Weighted clusters for the spin-1/2 ring-exchange model on a bond-depleted square lattice, J = (1, 1), K = 0.05

Spins 1/2 sit on an infinite square lattice with 1/4 of its bonds removed. Its 2D cell has eight sites (A1 to A4, B1 to B4), and A3(1,0) is A3 shifted by (1,0) cells. Each cell's twelve bonds form two symmetry classes:
class 1, J₁ = 1: A1–B1, A1–B4, A2–B2, A2–B3, A3–B2, A3–B3, A4–B1, A4–B4 (making squares)
class 2, J₂ = 1: A1–A2, A1–A3(1,0), A2–A4(0,1), A3–A4(−1,1) (making squares)
H = Σ J Sᵢ·Sⱼ + K Σ R counts each bond once, with K = 0.05 and ħ = 1. Each cell has a term R on the ring A1–A2–A4(0,1)–A3(1,0). It is the cyclic permutation of the four spins plus its inverse. Bound the ground-state energy per site, e.

Bounds are rounded outwards (lower ones down, upper ones up). Gaps and percentages come from the printed numbers.

Let c₁, c₂ be the means of ⟨S·S⟩ over each class and r that of ⟨R⟩ over the rings. Then e = c₁ + 0.5 c₂ + 0.00625 r. One bond has S·S = −3/4, 1/4 at total spin 0, 1, with levels −0.75, 0.25. R lies between −2 and 2. Term by term, e ≥ −(3/2) × 0.75 − (1/8) × 0.1 = −1.1375.

Any state bounds e from above. These repeat a unit along the given cell vectors, perhaps with commuting or disjoint gates on top, so that interval arithmetic can evaluate them on the infinite lattice.
optimized unit | repeated by | e ≤
eight unentangled spins | (1,0) (0,1) | −0.375 + 10⁻⁶
one 16-site cluster | (1,1) (1,−1) | −0.5247
one 16-site cluster joined by two 4-site gates | (1,1) (1,−1) | −0.5352

For Anderson's cluster bound, spread one cell's total couplings, 8 for c₁, 4 for c₂ and 0.05 for r, over the matching terms in a cluster, to make an operator W. Averaged over its symmetry copies, ⟨W⟩ = 8e in the ground state, so e ≥ λ/8 for its lowest eigenvalue λ. The weights can be tuned, and other terms added with weights that cancel over equivalent places, since neither changes that average. These are six of 46 clusters tried with tuned weights, each the best trade-off of bound and simplicity in its size range, except IV, picked as a weaker contrast:
I, A1 with its four neighbours and two further sites: A1, A2, A3(1,0), A4(0,1), B1, B4, A4
II, A1 with its four neighbours and four further sites: A1, A2, A3(1,0), A4(0,1), B1, B4, A4, A2(0,−1), A3(1,−1)
III, A1 with its four neighbours and six further sites: A1, A2, A3(1,0), A4(0,1), B1, B4, A4, B2, B2(1,0), B3, B3(1,0)
IV, a class-2 square with its eight neighbours: A1, A2, A4(0,1), A3(1,0), B1, B2, B3, B4, B1(0,1), B2(1,0), B3(1,0), B4(0,1)
V, A1 with its four neighbours and eight further sites: A1, A2, A3(1,0), A4(0,1), B1, B4, A4, B2, B2(1,0), B3, B3(1,0), A3, A2(1,0)
VI, a class-2 square with its eight neighbours and four further sites: A1, A2, A4(0,1), A3(1,0), B1, B2, B3, B4, B1(0,1), B2(1,0), B3(1,0), B4(0,1), A3, A4, A1(0,1), A2(1,0)

The table has certified lower bounds on e, with the number of free weights in brackets. The gap is from a row's best bound to the best trial state's energy, relative to 0.5368, that state's depth below the infinite-temperature energy 1/640.
cluster | sites | bonds by class | equal weights | tuned weights | added pair terms | added four-site terms | gap | seconds
I | 7 | 4+4 | −0.6496 | −0.5804 (2) | −0.5738 (3) | none free | 7.2% | <0.1
II | 9 | 4+6 | −0.6123 | −0.5709 (3) | −0.5648 (8) | −0.5647 (56) | 5.5% | 0.4
III | 11 | 8+4 | −0.5836 | −0.5657 (4) | −0.5609 (14) | −0.5606 (139) | 4.7% | 24
IV | 12 | 8+4 | −0.5726 | none free | none free | none free | 7.0% | 0.1
V | 13 | 12+4 | −0.5985 | −0.5633 (6) | −0.5586 (23) | not run | 4.4% | 2
VI | 16 | 16+4 | −0.5906 | −0.5580 (1) | none free | not run | 4.2% | 15
On VI, tuned weights close 59% of the gap from −0.5906 and added pair terms none. The 11 sites of III beat the 12 of IV by 0.012.

Number the sites of VI from 1 to 16. Each row's terms share its weight evenly.
for | terms | equal weight | mean in a ground state of that W | tuned weight
c₁ | 1–5, 1–8, 2–6, 2–7, 3–9, 3–12, 4–10, 4–11 | 4 | −0.352 | 7.2
c₁ | 5–14, 6–13, 7–13, 8–14, 9–15, 10–16, 11–16, 12–15 | 4 | −0.496 | 0.8
c₂ | 1–2, 1–4, 2–3, 3–4 | 4 | −0.338 | 4
r | 1–2–3–4 | 0.05 | 0.311 | 0.05
Equal weights let c₁ be −0.496 on 5–14 but −0.352 on the equivalent 1–5. Tuning gives these two terms the weights 0.10 and 0.90, and both means become −0.440 in a mixture of the tuned W's lowest states. For total Sᶻ = 0, 1, 2, 3, 4, W's lowest levels are −4.4637, −4.4037, −4.2989, −4.1199, −3.8548, and no other sector goes below the least of them. With these rounded weights, interval Cholesky factorization proves W ≥ −4.4638, so e ≥ −0.5580.

So −0.5580 ≤ e ≤ −0.5352, which is 0.1602 to 0.1830 below the unentangled state's −0.375. Diagonalizing 16 sites with periods (1,1) (1,−1) gives an uncertified −0.5576.
uncertified mean | optimum of cluster VI | best trial state | difference × coefficient in e
c₁ | −0.4400 | −0.4285 | 0.0115
c₂ | −0.2355 | −0.2137 | 0.0109
r | −0.0278 | 0.0078 | 0.0002
The last column adds up to 0.0226, which differs from cluster VI's gap of 0.0228 owing to rounding.

Retuning cluster V, without added terms, at other values of K gives these bounds, beside its uncertified means:
K | e ≥ | c₁ | c₂ | r
−0.55 | −0.5947 | −0.39 | −0.31 | 0.80
−0.35 | −0.5775 | −0.41 | −0.29 | 0.57
−0.15 | −0.5667 | −0.43 | −0.27 | 0.29
0.25 | −0.5680 | −0.44 | −0.24 | −0.34
0.45 | −0.5802 | −0.43 | −0.23 | −0.62
0.85 | −0.6222 | −0.40 | −0.23 | −1.03
Used as a trial state at another K, the original ground state has energy e + (0.125 r)(K − 0.05), which can't be below that row's bound. Since e ≤ −0.5352, K = 0.85 gives r ≥ (−0.6222 + 0.5352)/0.1 ≥ −0.870 and K = −0.55 gives r ≤ (−0.5947 + 0.5352)/(−0.075) ≤ 0.794.